The hyperfine ground state of a vacancy with 18 nuclei

A spin 1/2, S₁, has H = Σ A S₁·I (model values, MHz) with 3 × ¹⁴N (I = 1, A = 50), 6 × ¹⁴N (I = 1, A = 10), 3 × ¹¹B (I = 3/2, A = 5), 3 × ¹¹B (I = 3/2, A = 2) and 3 × ¹⁴N (I = 1, A = 1). Bound the lowest energy E₀.

Bounds are rounded outwards (lower ones down, upper ones up), term by term in the sums for δ. Errors come from the printed bounds.

E₀ is at least the sum of the minima of H's parts, and for spins a ≤ b a dot product lies between −a(b+1) and ab. Nucleus by nucleus, E₀ ≥ −3×50×(1/2)×(1 + 1) − 6×10×(1/2)×(1 + 1) − 3×5×(1/2)×(3/2 + 1) − 3×2×(1/2)×(3/2 + 1) − 3×1×(1/2)×(1 + 1) = −239.25.

Call the groups' total spins S₂ to S₆. A star of bonds has no sign problem, so by Perron–Frobenius the ground state has each at its largest size, K = 3×1 = 3 for S₂, 6×1 = 6 for S₃, 3×3/2 = 9/2 for S₄, 3×3/2 = 9/2 for S₅ and 3×1 = 3 for S₆. Lieb–Mattis gives its total spin, S = |3 + 6 + 9/2 + 9/2 + 3 − 1/2| = 41/2. The collinear state gives E₀ ≤ −(1/2)×(50×3 + 10×6 + 5×9/2 + 2×9/2 + 1×3) = −122.25, and group by group E₀ ≥ −50×(1/2)×(3 + 1) − 10×(1/2)×(6 + 1) − 5×(1/2)×(9/2 + 1) − 2×(1/2)×(9/2 + 1) − 1×(1/2)×(3 + 1) = −156.25.

Slice the couplings into nested layers, each with one coupling to a sum of spins S(…):
  40 S₁·S₂ ≥ −40×(1/2)×(3 + 1) = −80
  5 S₁·S(2,3) ≥ −5×(1/2)×(9 + 1) = −25
  3 S₁·S(2,3,4) ≥ −3×(1/2)×(27/2 + 1) = −21.75
  S₁·S(2,3,4,5) ≥ −1×(1/2)×(18 + 1) = −9.5
  S₁·S(2…6) ≥ −1×(1/2)×(21 + 1) = −11
So E₀ ≥ −147.25.

For spin 1/2 and A > 0 the ground state has every group up and the central spin down, mixed with single flip-flops. Its energy is −ΣAK/2 − δ, where the secular equation reads δ = Σ A²K/(2ΣAK + 2δ − A). Here 2ΣAK = 489 and A²K = 50²×3 = 7500, 10²×6 = 600, 5²×9/2 = 112.5, 2²×9/2 = 18, 1²×3 = 3. The right side falls with δ, so upper and lower bounds alternate, starting from half the largest A:
  δ ≤ 25 gives δ ≥ 7500/489 + 600/529 + 112.5/534 + 18/537 + 3/538 ≥ 15.33 + 1.13 + 0.21 + 0.03 + 0.005 = 16.705
  δ ≥ 16.705 gives δ ≤ 7500/472.41 + 600/512.41 + 112.5/517.41 + 18/520.41 + 3/521.41 ≤ 15.88 + 1.18 + 0.22 + 0.04 + 0.006 = 17.326
  δ ≤ 17.326 gives δ ≥ 7500/473.652 + 600/513.652 + 112.5/518.652 + 18/521.652 + 3/522.652 ≥ 15.834 + 1.168 + 0.216 + 0.034 + 0.005 = 17.257
  δ ≥ 17.257 gives δ ≤ 7500/473.514 + 600/513.514 + 112.5/518.514 + 18/521.514 + 3/522.514 ≤ 15.84 + 1.169 + 0.217 + 0.035 + 0.006 = 17.267
So E₀ ≥ −(489/4 + 17.267) = −139.517, and E₀ ≤ −139.507.

From above, couple spins of sizes a and b to c (a ⊗ b → c), step by step. In a coupled state Sᵢ acts as gᵢS(X) (projection theorem), with g = 1 at first. Joining X to Y adds the energy G times the product S(X)·S(Y), where G = Σ A gᵢgⱼ over the bonds between them:
  Align S(3,4,5,6) to 18: g = 1/6 for spin 3, 1/4 for spin 9/2 and 1/3 for spin 6.
  S₁ with S₂, 1/2 ⊗ 3 → 5/2: product (8.75 − 0.75 − 12)/2 = −2, G = 50, energy −100; g scales by (0.75 − 2)/8.75 = −1/7 and 8/7.
  S(1,2) with S(3,4,5,6), 5/2 ⊗ 18 → 41/2: product (440.75 − 8.75 − 342)/2 = 45, G = 10×(−1/7)×(1/3) + 5×(−1/7)×(1/4) + 2×(−1/7)×(1/4) + 1×(−1/7)×(1/6) = −0.75, energy −33.75.
So E₀ ≤ −100 − 33.75 = −133.75, with S = 41/2.

Diagonalizing 6 states certifies −139.5142 ≤ E₀ ≤ −139.5141 MHz. Measured from the upper end, and relative to the 17.2641 that it gains below the collinear state, the errors are 578% for nuclei, 96.9% for groups, 45% for layers, 0.017% for δ's lower bound on E₀ and 33% for the coupled state. At total Sᶻ = 41/2, ⟨Sᶻ⟩ ≈ −0.432 for S₁, 2.938 for S₂, 5.996 for S₃, 4.499 for S₄, 4.500 for S₅ and 3.000 for S₆, which add up to it apart from rounding.